C⁵⁺ beside a point charge of −1 at a separation of 0.15: finding a lower bound with a short, complete proof

An electron moves around two fixed point charges on the z axis: A, of charge 6, at z = −0.075, and B, of charge −1, at z = 0.075. Its distances are a from A and b from B. E is the ground-state energy. In atomic units, without the constant Coulomb energy between A and B,
  H = −∇²/2 + V, with V = 1/b − 6/a.
A large variational calculation gives a computed E, which guides the searches but is not used in the proofs. The task is to prove a lower bound without a basis set, and to find an upper bound.

Use the prolate spheroidal coordinates λ = 20(a + b)/3 and μ = 20(a − b)/3, and let p = λ² − μ², so that λ ≥ 1, −1 ≤ μ ≤ 1 and V = 280μ/(3p) − 200λ/(3p). The lowest state is unique and has no nodes, so it is a function of λ and μ. With Δ = ∇²,
  |∇λ|² = 1600(λ² − 1)/(9p), |∇μ|² = 1600(1 − μ²)/(9p), ∇λ·∇μ = 0, Δλ = 3200λ/(9p), Δμ = −3200μ/(9p).

The local energy of φ = exp(−S) is
  W = Hφ/φ = V + ΔS/2 − |∇S|²/2.
For any state ψ of this form, integration by parts gives ⟨ψ|H − W|ψ⟩ = ∫|∇ψ − ψ∇φ/φ|²/2 ≥ 0, so E ≥ inf W (Barta's inequality). Here S must be finite inside the region. It may have cusps, but no kink across a surface, which would add a delta function to W. To be checked by hand, the proof must be short, so allow at most 20 terms in the numerator of W minus a constant, as one fraction in λ and μ. Limits are for ε → 0⁺. Proved bounds are rounded outwards, the window comes from the printed bounds, and its percentage is rounded up.

A beam search adds simple terms to S one at a time, within that limit, with constants sized from the variational calculation. At each step it keeps up to three forms of S, judged by their gap to the computed E and the length of the numerator, and in all it tries about 90. The steps below retrace the winning form, and show in hindsight that all but the last fall short of the final bound. Each new term is compared with others that are picked afterwards, from those that do clearly worse, or from the best few of those that are too long for the search.

Start with S = αλ + βμ, for which
  W = −800α²(λ² − 1)/(9p) − 800β²(1 − μ²)/(9p) + 200(8α − 3)λ/(9p) + 40(21 − 40β)μ/(9p).
A search over simple configurations finds a few that bound inf W from above.
  At λ = 1, μ = ε − 1 (at A), εW tends to C₁ = 800α/9 + 800β/9 − 80, which must not be negative.
  At λ = 1/ε + 1, μ = 1 (far away, on the axis, on the side of B), W tends to W₁ = −800α²/9.
  At λ = 1, μ = 0 (between A and B, in the midplane), W is W₂ = −800β²/9 + 1600α/9 − 200/3.
So inf W ≤ 39W₁/50 + 11W₂/50 + 4C₁/19 = −208α²/3 − 176β²/9 + 3296α/57 + 3200β/171 − 1796/57, which is concave. Whatever the coefficients, that is at most −14.9.

Some candidates for a term γf, with all the coefficients optimized (computed):
  f | terms in the numerator | best γ | inf W
  μ/(2 + λ) | 17 | 0.26 | −14.85
  ln(10 + λ² − μ²) | 22 | 0.051 | −15.18
  μ²/(10 + λ) | 24 | 0.12 | −15.00
  μ⁶ | 11 | 0.0017 | −15.42
  ln(λ) | 7 | 0.038 | −14.14
  μ⁵ | 11 | −0.0020 | −15.39
Another candidate within the limit, λ/(5 + λ), does better at this step. But the winning form has f = ln(λ), for which Δf = 1600(1/λ² + 1)/(9p), so that S = αλ + βμ + γ ln(λ) and
  W = −800γ(λ² − 1)/(9λ²p) + 1600γ/(9p) − 800β²(1 − μ²)/(9p) + 200(8α − 3)λ/(9p) + 40(21 − 40β)μ/(9p) − 800(γ/λ + α)²(λ² − 1)/(9p).
A search over simple configurations finds a few that bound inf W from above.
  At λ = 7, μ = −1/3 (0.50 from A), W is W₁ = −960α²/11 − 1920αγ/77 − 160β²/99 − 960γ²/539 + 280α/11 + 40β/33 + 1000γ/539 − 112/11.
  At λ = 2, μ = −2/3 (0.10 from A), W is W₂ = −75α² − 75αγ − 125β²/9 − 75γ²/4 + 100α + 100β/3 + 125γ/4 − 55.
  At λ = 2, μ = −1/3 (0.13 from A), W is W₃ = −480α²/7 − 480αγ/7 − 1280β²/63 − 120γ²/7 + 640α/7 + 320β/21 + 200γ/7 − 296/7.
  At λ = 1, μ = −1/3 (between A and B, 0.050 from A), W is W₄ = −800β²/9 + 200α + 200β/3 + 200γ − 110.
So inf W ≤ 12W₁/25 + 3W₂/25 + 19W₃/50 + W₄/50 = −5925α²/77 − 3621αγ/77 − 8275β²/693 − 20739γ²/2156 + 4848α/77 + 2704β/231 + 42037γ/2156 − 11456/385, which is concave. Whatever the coefficients, that is at most −14.

Some candidates for a term δf, with all the coefficients optimized (computed):
  f | terms in the numerator | best δ | inf W
  μ⁵ | 13 | −0.0023 | −14.10
  ln(10 + λ²) | 15 | 0.018 | −14.03
  ln(10 + λ² − μ²) | 28 | 0.012 | −14.06
  1/(2 + μ) | 27 | 0.024 | −14.01
  μ² | 9 | 0.013 | −13.84
The winning form has f = μ², for which Δf = 3200(1 − 3μ²)/(9p), so that S = αλ + βμ + γ ln(λ) + δμ² and
  W = −800γ(λ² − 1)/(9λ²p) + 1600δ(1 − μ²)/(9p) + 1600γ/(9p) + 200(8α − 3)λ/(9p) + 40(21 − 40β)μ/(9p) − 3200δμ²/(9p) − 800(γ/λ + α)²(λ² − 1)/(9p) − 800(1 − μ²)(β + 2δμ)²/(9p).
A search over simple configurations finds a few that bound inf W from above.
  At λ = 1/ε + 1, μ = 1 (far away, on the axis, on the side of B), W tends to W₁ = −800α²/9.
  At λ = 2, μ = −1 (on the axis, 0.075 from A), W is W₂ = −800α²/9 − 800αγ/9 − 200γ²/9 + 3200α/27 + 1600β/27 + 1000γ/27 − 3200δ/27 − 680/9.
  At λ = 2, μ = 0 (in the midplane), W is W₃ = −200α²/3 − 200αγ/3 − 200β²/9 − 50γ²/3 + 800α/9 + 250γ/9 + 400δ/9 − 100/3.
So inf W ≤ 17W₁/50 + 9W₂/50 + 12W₃/25 = −704α²/9 − 48αγ − 32β²/3 − 12γ² + 64α + 32β/3 + 20γ − 148/5 = −1176/85 − (88α + 27γ − 36)²/99 − 8(2β − 1)²/3 − (51γ − 2)²/561. Whatever the coefficients, that is at most −13.83.

Some candidates for a term ηf, with all the coefficients optimized (computed):
  f | terms in the numerator | best η | inf W
  μ/λ | 15 | −0.0047 | −13.834
  ln(2 + μ) | 19 | 0.028 | −13.795
  λ/(5 + λ) | 29 | 0.11 | −13.730
  ln(10 + λ + μ) | 27 | 0.091 | −13.764
  μ²/λ | 17 | 0.0022 | −13.837
  λ² | 11 | no gain (meaning under about 1% of what is left to gain)
  μ³ | 11 | 0.0025 | −13.774
The winning form has f = μ³, for which Δf = 3200(μ − 2μ³)/(3p), so that S = αλ + βμ + γ ln(λ) + δμ² + ημ³.
The optimum has α ≈ 0.394, β ≈ 0.515, γ ≈ 0.0303, δ ≈ 0.0174 and η ≈ 0.00245. To leave room to round the coefficients, aim for E ≥ −13.79. No short proof of that is found, so settle for E ≥ −13.8.

Round the coefficients to fractions one at a time, optimizing the rest again. Repeat with larger denominators, and keep the shortest proof found. With S = 0.394λ + 0.515μ + 0.03 ln(λ) + 0.017μ² + 0.002μ³,
  p(V + 13.8) = 69λ²/5 − 200λ/3 + 280μ/3 − 69μ²/5
  pΔS/2 = 8/(3λ²) + 8/3 + 3152λ/45 + 136/45 − 4072μ/45 − 136μ²/15 − 32μ³/15
  p|∇S|²/2 = 800(3/(100λ) + 197/500)²(λ² − 1)/9 + 800(1 − μ²)(103/200 + 17μ/500 + 3μ²/500)²/9
The variables separate, as p(W + 13.8) = F + G with
  F = 206/(75λ²) + 788/(375λ) + 92168/5625 + 1436λ/1125 + 7λ²/5625
  G = −3083/150 − 302μ/1125 + 71μ²/1250 + 5306μ³/5625 + 146μ⁴/225 + 68μ⁵/1875 + 2μ⁶/625
Numerically, F is lowest near λ = 1.96, at 20.679, and G near μ = 0.26, at −20.600. As p > 0, it is enough to prove F ≥ 20.64 and G ≥ −20.64.
Clearing the denominators of F,
  N = 5625λ²(F − 20.64) = 15450 + 11820λ − 23932λ² + 7180λ³ + 7λ⁴
Put λ = 1 + w, with w ≥ 0. Then
  N = 10525 − 14476w − 2350w² + 7208w³ + 7w⁴
Rounding each coefficient down gives N ≥ Q, where
  Q = 10500 − 14500w − 2350w² + 7200w³ + 7w⁴
    Its terms come closest to cancelling near w = 0.96, so try simple squares, including some that are small there, and choose among them by linear programming:
    = 50(1 − w)²(209 + 128w) + 50 + 800w³ + 7w⁴
Clearing the denominators of G,
  M = 11250(20.64 + G) = 975 − 3020μ + 639μ² + 10612μ³ + 7300μ⁴ + 408μ⁵ + 36μ⁶
Put μ = 2v − 1, with 0 ≤ v ≤ 1. Then
  M = 950 + 324v + 36252v² − 121824v³ + 92800v⁴ + 6144v⁵ + 2304v⁶
Rounding each coefficient down gives M ≥ 2R, where
  R = 475 + 162v + 18100v² − 61000v³ + 46400v⁴ + 3070v⁵ + 1150v⁶
    Its terms come closest to cancelling near v = 0.65, so try simple squares, including some that are small there, and choose among them by linear programming:
    = 10v(2 − 3v)²(3 + 520v + 28v²) + 117(2 − 5v²)² + 7 + 42v + 10v³ + 35v⁴ + 550v⁵ + 1150v⁶
In the final forms, every term is a product of squares and of factors that are nonnegative in the allowed ranges, so W ≥ −13.8 everywhere, and E ≥ −13.8.

For an upper bound, try ψ = P exp(−S), with S = αλ and P a polynomial. With the parameters optimized (computed), a constant polynomial gives −11.354.
For one more term in it, 10 candidates are tried. The best, and a few of those that do clearly worse, would give:
  μ³: −12.390
  λ³: −11.355
  μ²: −11.357
  λ²μ²: −11.354
  μ: −13.561
Keep μ.
The other nine are tried for the next term, and are listed in the same way:
  μ⁴: −13.629
  λ: −13.561
  λ²: −13.562
  μ²: −13.648
Keep μ².

Take S = 2λ/5 and P = 17 − 9μ + 2μ². By the variational principle E ≤ ⟨WP² + |∇P|²/2⟩/⟨P²⟩, where ⟨X⟩ is the mean of X with weight exp(−2S). Here
  W = V + ΔS/2 − |∇S|²/2 = 8(16 + 5λ + 105μ − 16λ²)/(9p)
  P² = 289 − 306μ + 149μ² − 36μ³ + 4μ⁴
  |∇P|²/2 = 800(81 − 72μ − 65μ² + 72μ³ − 16μ⁴)/(9p)
The volume element is proportional to λ² − μ², with μ from −1 to 1 and λ from 1 to ∞. Every integrand is then a polynomial times exp(−kλ), and the integrals Aₙ of λⁿ exp(−kλ) obey Aₙ = A₀ + nAₙ₋₁/k.
With the exact means, ⟨P²⟩ ≈ 337.313 and ⟨WP² + |∇P|²/2⟩ ≈ −4603.71, which proves E ≤ −13.648.

Together, −13.8 ≤ E ≤ −13.648, a window of 0.152. The continuum starts at 0, so the state is bound, and the window is at most 1.2% of its binding energy.